Bounds on ground-state correlations in the pair-hopping model on the checkerboard lattice at n = 5/4

Spin-½ electrons move on an infinite two-dimensional lattice with sites A and B in each cell. Each cell's bonds, with the far end's cell offset in brackets, are of two types:
  α (sides): A–B, A–B(1,0), B–A(0,1), A–B(1,−1), with t = 1, W = −1
  β (diagonals): A–A(1,0), B–B(0,1), with t = 0.5, W = −0.25
Each site has six bonds.

  H = Σ_bonds [−t T_ij − W P_ij],

with T_ij = Σ_σ (c†_iσ c_jσ + h.c.), n_i = n_i↑ + n_i↓ and P_ij = c†_i↑ c†_i↓ c_j↓ c_j↑ + h.c. There are n = 5/4 electrons per site, or 5/2 per cell, and e is the ground-state energy per site. What can be proved about ⟨S(A01)·S(B10)⟩ and ⟨T(A01,B10)⟩, with S_i the spin at i, and about other local means, in any ground state averaged over the translations and point symmetries of H? Sites are named by position, so B10 is site B of cell (1,0).

Bounds and proved ranges are rounded outwards (lower ends down, upper ends up), and a tiny safety margin can shift even round values. Percentages and ratios come from the printed numbers.

Averaging also over spin rotations changes none of the means bounded here. The state's expectation values (moments) have the given density, and obey four more kinds of constraint. Minimizing and maximizing a mean over all symmetric moments that do so is a semidefinite program, whose dual certifies the range.

Positivity: ⟨O†O⟩ ≥ 0 for every O on one bond, and for all linear combinations of the following. Operators are taken from windows: those of radius 0 to 2, counted in bonds, around the sites A01 B10 A11 hold 3, 13 and 33 sites. The largest supplies c_i; b_i. That of radius 0 supplies S_i; {n_i, n_i²}; c_i c_i; c†_i c_j; c_i c_j; ñ_i c_j; S_i c_j; c†_i c_j c_j; S_i S_j; c†_i c_j c_k; S_i b_j. Here a pair i, j is a bond; a triple i, j, k is any three connected sites; ñ_i = n_i − 1; b_iσ = (2n_i,−σ − 1)c_iσ. Adjoints and all spin components are included. Positivity is also imposed for all O on the sites A01 B10 A11 B11. These involve 824 moments and give e ≥ −1.707.

Energy: a ground state lies below every trial state. Uncorrelated sites, filled at random, have energy 0. A Hartree–Fock state with no appreciable local spins and about equal densities on all sites gives e ≤ −1.348. Separate strips holding 7/9 of the bonds, in matrix-product states of bond dimension 50, give e ≤ −1.288. So the moments' energy is held below −1.348.

Stationarity: ⟨[H, O]⟩ = 0 for every number-conserving O. A search among O of low degree gave one independent equation with no new moments.

Stability: the state is a ground state of H − μN for some chemical potential μ, so ⟨O†[H − μN, O]⟩ ≥ 0. This is imposed for linear combinations of one-site operators from the window of radius 0. Since μ is unknown, they have to conserve N. For Hermitian O it is the sum rule ⟨[O, [H, O]]⟩ ≥ 0, and with d_i = n_i↑ n_i↓ and X_ij = Σ_σ (c†_iσ c_jσ + h.c.) n_i,−σ:
  O = n(A00) gives 4⟨T(A00,B00)⟩ − 16⟨P(A00,B00)⟩ + ⟨T(A00,A10)⟩ − 2⟨P(A00,A10)⟩ ≥ 0;
  O = d(A00) gives −4⟨P(A00,B00)⟩ + 4⟨X(A00,B00)⟩ − 0.5⟨P(A00,A10)⟩ + ⟨X(A00,A10)⟩ ≥ 0;
  O = Sᶻ(A00) gives ⟨T(A00,B00)⟩ + 0.25⟨T(A00,A10)⟩ ≥ 0.

The table has the proved ranges as constraints are added, and then as some are weakened again.
constraints | ⟨S(A01)·S(B10)⟩ | ⟨T(A01,B10)⟩ | seconds
single bonds and energy | −0.549 to 0.131 | −0.160 to 1.501 | <0.1
positivity and energy | −0.224 to 0.076 | 0.074 to 0.803 | 5
+ stationarity | −0.224 to 0.076 | 0.074 to 0.800 | 5
+ stability | −0.224 to 0.076 | 0.074 to 0.800 | 5
no energy ceiling | −0.376 to 0.188 | −0.132 to 0.800 | 4
no energy ceiling and no stability | −0.376 to 0.188 | −0.801 to 0.800 | 4
For ⟨S(A01)·S(B10)⟩, stationarity leaves the range as it is. With no ceiling it is 1.9 times as wide. For ⟨T(A01,B10)⟩, stationarity narrows the range hardly at all. With no ceiling it is 1.3 times as wide, and there stability cuts 42% of the range.

With all constraints, the proved ranges are these, beside uncertified values.
mean | bonds apart | proved range | best trial state
⟨d(A00)⟩ | 0 | 0.283 to 0.596 | 0.391
⟨T(A01,B10)⟩ | 1 | 0.074 to 0.800 | 0.748
⟨T(A00,A10)⟩ | 1 | −0.529 to 0.921 | −0.014
⟨S(A01)·S(B10)⟩ | 1 | −0.224 to 0.076 | −0.052
⟨S(A00)·S(A10)⟩ | 1 | −0.297 to 0.109 | −0.00002
⟨n(A01) n(B10)⟩ | 1 | 1.081 to 1.766 | 1.493
⟨n(A00) n(A10)⟩ | 1 | 1.117 to 2.120 | 1.562
⟨P(A01,B10)⟩ | 1 | −0.530 to 0.089 | 0.070
⟨P(A00,A10)⟩ | 1 | −0.372 to 0.483 | 0.00003

The sign of the spin correlation is left open for ⟨S(A01)·S(B10)⟩ and ⟨S(A00)·S(A10)⟩. The energy itself is known to 27% of the 1.348 gained over the uncorrelated sites: −1.707 ≤ e ≤ −1.348.